How low can the lattice energy of rigid-ion BeLa₂O₄ be, over all crystal structures?

Ions are modelled as classical hard spheres with central point charges: Be²⁺ of radius 0.35 Å, La³⁺ of radius 1.15 Å and O²⁻ of radius 1.4 Å. Two ions that don't overlap have the energy Z_i Z_j/r, with r in Å, so the unit is e²/(4πε₀ Å), about 14.4 eV. The radii only define a model, which needn't reproduce a real compound. Bound E₀, the infimum of the Ewald energy per formula unit over all periodic arrangements with the composition BeLa₂O₄, at any density and with any cell.

Bounds are rounded outwards (lower ones down, upper ones up), and the separate crystals' energies up. Gaps come from the printed bounds, as does the final percentage saved, which is rounded up.

Onsager spreads each charge over its ion's surface. By Newton's theorem no pair energy changes, and the total with the self-energies Z²/(2R) is a nonnegative field energy. So E₀ ≥ −(4/0.35 + 18/1.15 + 16/1.4)/2 ≈ −(11.4286 + 15.6522 + 11.4286)/2 ≥ −19.26. Shells of like sign may overlap, since that only lowers their repulsion. So the cations' shells can grow by δ if the anions' shrink by δ. The best δ solves 4/(0.35 + δ)² + 18/(1.15 + δ)² = 16/(1.4 − δ)², and δ = 0.38 gives E₀ ≥ −(4/0.73 + 18/1.53 + 16/1.02)/2 ≈ −(5.4795 + 11.7647 + 15.6863)/2 ≥ −16.47.

The contact distances are Be–Be 0.7, Be–La 1.5, Be–O 1.75, La–La 2.3, La–O 2.55, O–O 2.8, and the radius ratios are 0.25 and 0.82. Each structure type (or its antitype) below has its free parameters tuned within a range and is shrunk until ions touch. Only the nearest shells are listed.
type | O around Be | O around La | touching, to 0.5% | volume (Å³) | E, at most
K₂NiF₄ (c/a = 3.1) | 6 at 1.98, 16 at 4.43 | 5 at 2.55–2.56, 4 at 2.83 | La–O, O–O | 96.5 | −13.39
spinel | 4 at 1.83, 12 at 3.94 | 6 at 2.55, 6 at 4.08 | La–O | 110 | −12.81
The first is I4/mmm with a = 3.963 and c/a = 3.1, La at (0, 0, 0.369), Be at (0, 0, 0), O at (0, 1/2, 0) and (0, 0, 0.161). Separate crystals, BeO (wurtzite type, −3.75) + La₂O₃ (corundum type, −9.81), give −13.56, which is lower.
The K₂NiF₄ type lies 3.08 above the better smearing bound. No shells overlap in it, so all of that is field energy.

More generally, replace each pair energy by a smooth h_ij(r) that is no larger beyond contact. If the matrix of Fourier transforms ĥ_ij(k) is positive semidefinite, the sum of h over all pairs and self-pairs is a sum of squares over k, so E₀ ≥ −[h_BeBe(0) + 2h_LaLa(0) + 4h_OO(0)]/2. A semidefinite program takes h_ij as a Gaussian-smoothed pair energy plus a polynomial in r² times a Gaussian, and interval arithmetic verifies it. Its dual is the relaxed optimum, a set of neighbour shells (uncertified, and counted only above 0.02 neighbours) that no crystal need have. Gaps are relative to the best lattice energy found.
method | O touching Be | O touching La | h_BeBe(0), h_LaLa(0), h_OO(0) | lower bound | gap | seconds (per Gaussian width)
ionic radii | – | – | 11.429, 7.826, 2.857 | −19.26 | 42% | –
shifted radii | – | – | 5.479, 5.882, 3.922 | −16.47 | 21% | –
degree 3 | 7.53 | 10.3 | 3.9749, 4.9661, 4.0683 | −15.10 | 11% | 0.3
degree 7 | 7.83 | 8.13 | 4.018, 4.933, 3.842 | −14.63 | 7.9% | 0.8
degree 15 | 7.86 | 7.97 | 4.013, 4.926, 3.834 | −14.61 | 7.7% | 1.8
degree 23 | 7.87 | 7.96 | 4.013, 4.926, 3.834 | −14.61 | 7.7% | 3.5
So −14.61 ≤ E₀ ≤ −13.56.

nearest shells | relaxed optimum | K₂NiF₄ type
Be around Be | 3 at 2.18, 5.52 at 3.29 | 4 at 3.96, 4 at 5.61
La around Be | 12 at 3.02, 16.3 at 5.00 | 8 at 3.23, 2 at 4.53
O around Be | 7.87 at 1.75, 10.4 at 3.18 | 6 at 1.98, 16 at 4.43
La around La | 4.65 at 3.89, 9.68 at 5.09 | 1 at 3.22, 4 at 3.96
O around La | 7.96 at 2.55, 9.31 at 4.17 | 5 at 2.55–2.56, 4 at 2.83
O around O | 11 at 2.80, 19.6 at 4.52 | 6 at 2.80, 2 at 3.55
Without the hard cores between like charges, the bound falls to −14.80, and the optimum has O–O pairs at 2.63.

So forming BeLa₂O₄ from the separate crystals above can save at most 7.8% of their lattice energy.